Lehmann's bounds on two ³Σu⁺ levels of Li₂⁴⁺ at R = 0.8 bohr

Two electrons move in the continuum around fixed nuclei: Li(1) and Li(2) are a distance R apart, where R = 0.8. In atomic units Ĥ = h₁ + h₂ + 1/r₁₂, with h = −∇²/2 − 3/r_Li(1) − 3/r_Li(2). Energies omit the nuclear repulsion, 9/0.8 = 11.25. The point group is D∞h, of whose rotations about the z axis only multiples of 45° are used to sort the states. In the sector ³Σu⁺ (transforming like z), the levels are E₀ ≤ E₁ ≤ …, with each multiplet counted once. Enclose the lowest few together.

Energy bounds are rounded outwards (lower ones and ρ down, upper ones up), and certified gaps are rounded up. The height above E₀ and its percentage come from the printed bounds.

The states of h below −0.87 are counted by the eigenvalues above 1 of its Birman–Schwinger kernel. Expanding that in 1300 Sturmians, with a bound on the rest, shows that eigenvalue number 31 is at most 0.946, so there are only 30: 6×σg + 4×σu + 4×πu + 2×πg + 2×δg + δu + φu. Gaussian orbitals |i⟩ approximate those, and 2×σg + σu + πg + δg + πu more, marked °, allow for correlation. Bounds on their residuals prove h ≥ Σ eᵢ|i⟩⟨i| − 0.87(1 − P), where P projects on all 39. These are the main ones used below, with their radius about the centre of charge and their e:

orbital | √⟨r²⟩ | e
1σg | 0.567 | −9.120
1σu | 0.742 | −6.198
2σg | 1.57 | −3.081
2σu | 2.0 | −2.303
3σg | 1.7 | −2.188
3σu | 3.7 | −1.234
4σu | 3.1 | −1.147
5σu° | 1.6 | −0.198

Without repulsion a configuration has its bare energy, the sum of its e. A state with an electron outside P is only known to lie above −9.120 − 0.87 = −9.990, a ceiling on every bound from these orbitals. Bazley's projection restores part of the repulsion: by Cauchy–Schwarz, 1/r₁₂ is at least the operator that is (Q r₁₂ Q)⁻¹ on a set Q of configurations and 0 elsewhere, so that replacement lowers every level.

Alone in Q, a configuration is lifted by 1/⟨r₁₂⟩, which is less than its true ⟨1/r₁₂⟩, while the others stay at their bare energies. The lowest few are:

sector | configuration | bare | ⟨r₁₂⟩ | bare + 1/⟨r₁₂⟩ | ⟨1/r₁₂⟩
³Σu⁺ | 1σg 1σu | −9.120 − 6.198 = −15.318 | 1.032 | −14.35 | 1.11
³Σu⁺ | 1σg 2σu | −9.120 − 2.303 = −11.423 | 1.929 | −10.90 | 0.621
³Σu⁺ | 1σg 3σu | −9.120 − 1.234 = −10.354 | 3.571 | −10.07 | 0.355
³Σu⁺ | 1σg 4σu | −9.120 − 1.147 = −10.267 | 2.962 | −9.93 | 0.387
³Σu⁺ | 1σg 5σu° | −9.120 − 0.198 = −9.318 | 1.334 | −8.57 | 1.17
³Σu⁺ | 1σu 2σg | −6.198 − 3.081 = −9.279 | 1.647 | −8.67 | 0.739
³Σu⁺ | 1σu 3σg | −6.198 − 2.188 = −8.386 | 1.740 | −7.81 | 0.698

That projection supplies a ρ ≤ Eₙ. Take the lowest n Ritz functions ψ of K correlated Gaussians, with upper bounds λ and residuals r = (Ĥ − λ)ψ. If their matrix of (Ĥ − x)(Ĥ − ρ) has k negative eigenvalues, then at least k levels lie between x and ρ, so Eₙ₋ₖ > x. That is Lehmann's bound. Even with half its kinetic energy, h is certified to stay above −13.6. So with T the electrons' kinetic energy and any s > 0, Ĥ + c ≥ (T + s)/2 for c = 27.2 + s/2. Dividing the product by Ĥ + c gives a weighted bound, in which (ρ + c)μ takes the place of ‖r‖² when x is near λ, for a certified μ ≥ 2⟨r|(T + s)⁻¹|r⟩. For comparison, "one by one" estimates the gap from applying that to single functions from the top down, each taking as its ρ the better of the result for the level above and Bazley's bound on it.

³Σu⁺ has 8·5 (σg⊗σu) + 5·3 (πu⊗πg) + 3·1 (δg⊗δu) = 58 configurations. With Q made from the lowest orbitals:

orbitals | size of Q | E₀ ≥ | E₁ ≥ | E₂ ≥
2 | 1 | −14.349 | −11.423 | −10.354
5 | 2 | −14.334 | −11.423 | −10.354
7 | 6 | −14.320 | −10.891 | −10.354
13 | 8 | −14.319 | −10.889 | −10.354
17 | 22 | −14.311 | −10.874 | −10.053
30 | 34 | −14.309 | −10.874 | −10.052
34 | 49 | −14.263 | −10.847 | −10.027
39 | 58 | −14.251 | −10.846 | −10.026

Take n = 2, ρ = −10.026, s = 5 and c = 29.7. In brackets is each Ritz value's gap to its weighted lower bound, with both rounded outwards:

K | λ₀ | λ₁ | seconds
8 | −14.159 (2.414) | −10.687 (4.151) | 0.3
16 | −14.221 (0.101) | −10.807 (1.418) | 0.7
32 | −14.229 (0.019) | −10.830 (0.199) | 1.8
64 | −14.2309 (0.0021) | −10.834 (0.013) | 4.3
128 | −14.23113 (0.00020) | −10.83430 (0.00101) | 13
256 | −14.231144 (0.000019) | −10.83432 (0.00020) | 46

At K = 256, the certified gaps compare with the estimates from the matrix's diagonal alone:

level | ‖r‖²/(ρ − λ) | unweighted gap | μ(ρ + c)/(ρ − λ) | weighted gap | one by one
E₀ | 0.439/4.205144 ≈ 0.10 | 0.11 | 3.98×10⁻⁶·19.674/4.205144 ≈ 1.9×10⁻⁵ | 0.000019 | 2.2×10⁻⁵
E₁ | 0.447/0.80832 ≈ 0.55 | 0.56 | 7.98×10⁻⁶·19.674/0.80832 ≈ 0.00019 | 0.00020 | 0.00019

level | leading configurations (uncertified) | best enclosure | height above E₀
E₀ | 1σg 1σu over 99% | [−14.231163, −14.231144] | —
E₁ | 1σg 2σu 97% | [−10.83452, −10.83432] | [3.396624, 3.396843] (±0.0032%)